Dicke model of 4 qubits with a diamagnetic term

N = 4 qubits with Pauli matrices X, Y, Z couple to an untruncated mode through q = a + a† and y = ΣXᵢ/√N. In units of a's quantum,
H = a†a + ΣZᵢ + 0.25q² + 0.2qy.
Enclose the ground energy E over all spin sectors, and ⟨q²⟩.

Bounds and percentage ranges are rounded outwards (lower ends down, upper ends up), and product states' energies are rounded up. Gaps and percentage errors come from the printed numbers.

With |A|² = A†A, a†a = |a − a†|²/4 + q²/4 − 1/2, so the commuting coordinates x = (q, y) have the potential xᵀKx/4, with K = [2, 0.4; 0.4, 0]. The qubits' splitting is Δ = 2. If their total spin were an oscillator (Holstein–Primakoff), the squared frequencies would be the eigenvalues of diag(1, 2)(K + diag(0, 2)), so z² − 6z + 7.68 = 0 and z ≈ 1.85, 4.15. The unrounded roots estimate E as (Σ√z − 3)/2 − 4 ≈ −3.801283. A product state with ⟨X⟩ = 0, and each mode in its best Gaussian state, gives E ≤ −3.792893. Ritz's method on 405 permutation-symmetric states about it gives E ≤ −3.801263, a gain of C ≈ 0.00837.

From below, subtract |A|²/4 for one operator A on each mode and each qubit, as if the ground state were a Gaussian in x.
For a: A = (a − a†) + 1.4044q + 0.1177y. Its commutator leaves (1.4044 − 1)/2 = 0.2022.
For a qubit: A = −icY + 1.4164(X − y/√4) + (0.1663q + 1.4114y)/√4. Its own X has the weight 1.4164 + (1.4114 − 1.4164)/4 = 1.41515, so c = 2/1.41515 ≈ 1.4132777 makes the commutator supply Z. In the sum over the group, Σ(X − y/√N)² = N − y² and its cross terms cancel, so the group costs 4(c² + 1.4164²)/4 ≤ 4.003543.
Let W's rows be the linear forms in x that end each A. What is left of K is
K + diag(0, 1.4164²) − WᵀW = [0.00000495, −0.0000137; −0.0000137, 0.00028571].
That is positive semidefinite, with the nonzero pivots 5.0e-6, 2.5e-4, so E ≥ 0.2022 − 4.003543 = −3.801343.

With more digits, and with parts of W left out:
restriction | lower bound | gap/C | time
no x in the mode's A (adiabatic) | −4.501 | 84 | 9 ms
W diagonal | −3.970 | 20 | 8 ms
no q in the qubits' A | −3.814 | 1.5 | 8 ms
no y in the mode's A | −3.8072 | 0.71 | 9 ms
no restriction | −3.801270 | 8.4e-4 | 8 ms
The oscillator estimate is too low by 0.15% to 0.24% of C.

Re-optimized squares give H + 0.002q² ≥ −3.799833 and H − 0.002q² ≥ −3.80271. Subtracting E ≤ −3.801263 and dividing shows 0.715 ≤ ⟨q²⟩ ≤ 0.7235 in the ground state, where a's vacuum has 1.

With one thing changed, and C taken afresh in each row:
change | product state's energy (⟨X⟩ = 0) | oscillator estimate | E | gap/C
mode–qubit couplings × 0.25 | −3.7928932 | −3.7934114 | [−3.7934115, −3.7934113] | 3.9e-4
× 0.5 | −3.7928932 | −3.7949708 | [−3.7949702, −3.7949695] | 3.4e-4
× 0.75 | −3.7928932 | −3.7975861 | [−3.7975822, −3.7975800] | 4.7e-4
× 1.5 | −3.792893 | −3.812080 | [−3.812009, −3.811974] | 0.0018
× 2 | −3.79289 | −3.82783 | [−3.82759, −3.82746] | 0.0038
each N × 4 | −15.7928932 | −15.8012826 | [−15.8012797, −15.8012777] | 2.4e-4
each N × 20 | −79.7928932 | −79.8012826 | [−79.8012841, −79.8012816] | 3.0e-4